A strict-correlation bound on the ground state of three electrons hopping on 8 sites of a diamond lattice

A finite lattice model has three spin-polarized electrons, at most one per site. With coordinates in units of 1/√3, the sites are A (1,3,0), B (2,2,1), C (1,1,2), D (2,0,3), E (0,2,3), F (2,4,3), G (3,1,4), H (1,3,4). The softened Coulomb pair energy 300/√(r² + 4) is rounded to w = 134, 116, 108, 98, 93, 87 at squared distances r² = 1, 8/3, 11/3, 16/3, 19/3, 8. An attraction −w to E (−190 on the site itself) gives the rounded site energies v = A −108, B −116, C −134, D −116, E −190, F −116, G −108, H −134. With n_i counting the particles on site i, the Hamiltonian is Ĥ = T + Σ v_i n_i + W, where W is the total repulsion and T hops with amplitude −t = −50 along the bonds AB, BC, CD, CE, DG, EH, FH. E₀ is its lowest eigenvalue.

Bounds are rounded outwards (lower ones down, upper ones up). Gaps come from the printed numbers.

The pair energies are
    B   C   D   E   F   G   H
A 134 116  93 108 108  87  98
B     134 116 116 116 108 108
C         134 134 108 116 116
D             116  98 134 108
E                 116 108 134
F                     108 134
G                         116

Upper bounds. Without hopping, the best configuration (list of occupied sites) is AEG, with repulsion 108 + 87 + 108 = 303 and site energy −406, so E₀ ≤ −103. A trial vector from diagonalizing 56 states gives E₀ ≤ −269.88, with ⟨n⟩ = A 0.46, B 0.42, C 0.30, D 0.48, E 0.54, F 0.11, G 0.33, H 0.36. Gaps are relative to the 166.88 that hopping gains.

Lower bounds. For any potential u, Ĥ = (T + Σ (v_i + u_i) n_i) + (W − Σ u_i n_i). The first part describes free fermions, and is at least the sum of its lowest filled levels, which are rounded down here. The second is classical, and is at least its minimum over the 56 configurations.
1. Take u = 0. The filled levels sum to −249.96 − 196.31 − 162.16 = −608.43. The classical minimum is 299, at ADF (tied with ADH). So E₀ ≥ −309.43 (gap 24%).
2. Take u = −v, which leaves bare hopping. The filled levels sum to −101.43 − 66.07 − 50.00 = −217.50. The classical minimum is 303 − 406 = −103, at AEG. So E₀ ≥ −320.50 (gap 30%).
3. Take the mean field of the trial occupations, Σ_{j≠i} w_ij ⟨n_j⟩, rounded and shifted: u = (0, 37, 68, 18, 21, 54, 26, 32). The filled levels sum to −217.77 − 163.94 − 143.52 = −525.23. The classical minimum is 332 − 148 = 184, at CFG. So E₀ ≥ −341.23 (gap 43%).
4. Maximize over u, which is Kohn–Sham theory with the strictly correlated functional, and round: u = (0, 29, 52, 22, 40, 11, 8, 22). The filled levels sum to −213.04 − 171.21 − 147.90 = −532.15. The classical minimum is 317 − 62 = 255, at ADE (tied with ADH, AEG, BCH, BEG, CDF and CEF). So E₀ ≥ −277.15 (gap 4.4%).

Before u is rounded, mixtures of the free ground states and of the classical minima share one density, A 0.44, B 0.41, C 0.31, D 0.45, E 0.51, F 0.15, G 0.34, H 0.39 (uncertified). The determinant of the filled levels is itself a trial state, with energy at most −269.0. The gap of 7.27 has two sources: the trial vector lies 0.76 above step 4's sum of levels and 6.51 above its classical minimum. Eight of the vector's likeliest configurations are
configuration | repulsion W | Σu | W − Σu above its minimum | probability
ADE | 93 + 108 + 116 = 317 | 62 | 0 | 0.114
BDE | 116 + 116 + 116 = 348 | 91 | 2 | 0.107
BEG | 116 + 108 + 108 = 332 | 77 | 0 | 0.078
AEG | 108 + 87 + 108 = 303 | 48 | 0 | 0.075
ADH | 93 + 98 + 108 = 299 | 44 | 0 | 0.070
BDH | 116 + 108 + 108 = 332 | 73 | 4 | 0.068
ACH | 116 + 98 + 116 = 330 | 74 | 1 | 0.040
BGH | 108 + 108 + 116 = 332 | 59 | 18 | 0.039

Changing the hopping, with u optimized anew and each gap relative to that hopping's gain:
t | E₀ ≥, with u = 0 | E₀ ≥, best u | E₀ ≤ | gap
3 | −160.5 | −105.163 | −105.006 | 7.8%
8 | −168.3 | −115.59 | −114.15 | 13%
30 | −231.0 | −194.17 | −188.11 | 7.1%
50 | −309.5 | −277.15 | −269.88 | 4.4%
80 | −436.1 | −405.41 | −397.42 | 2.7%
300 | −1388.2 | −1359.47 | −1350.96 | 0.68%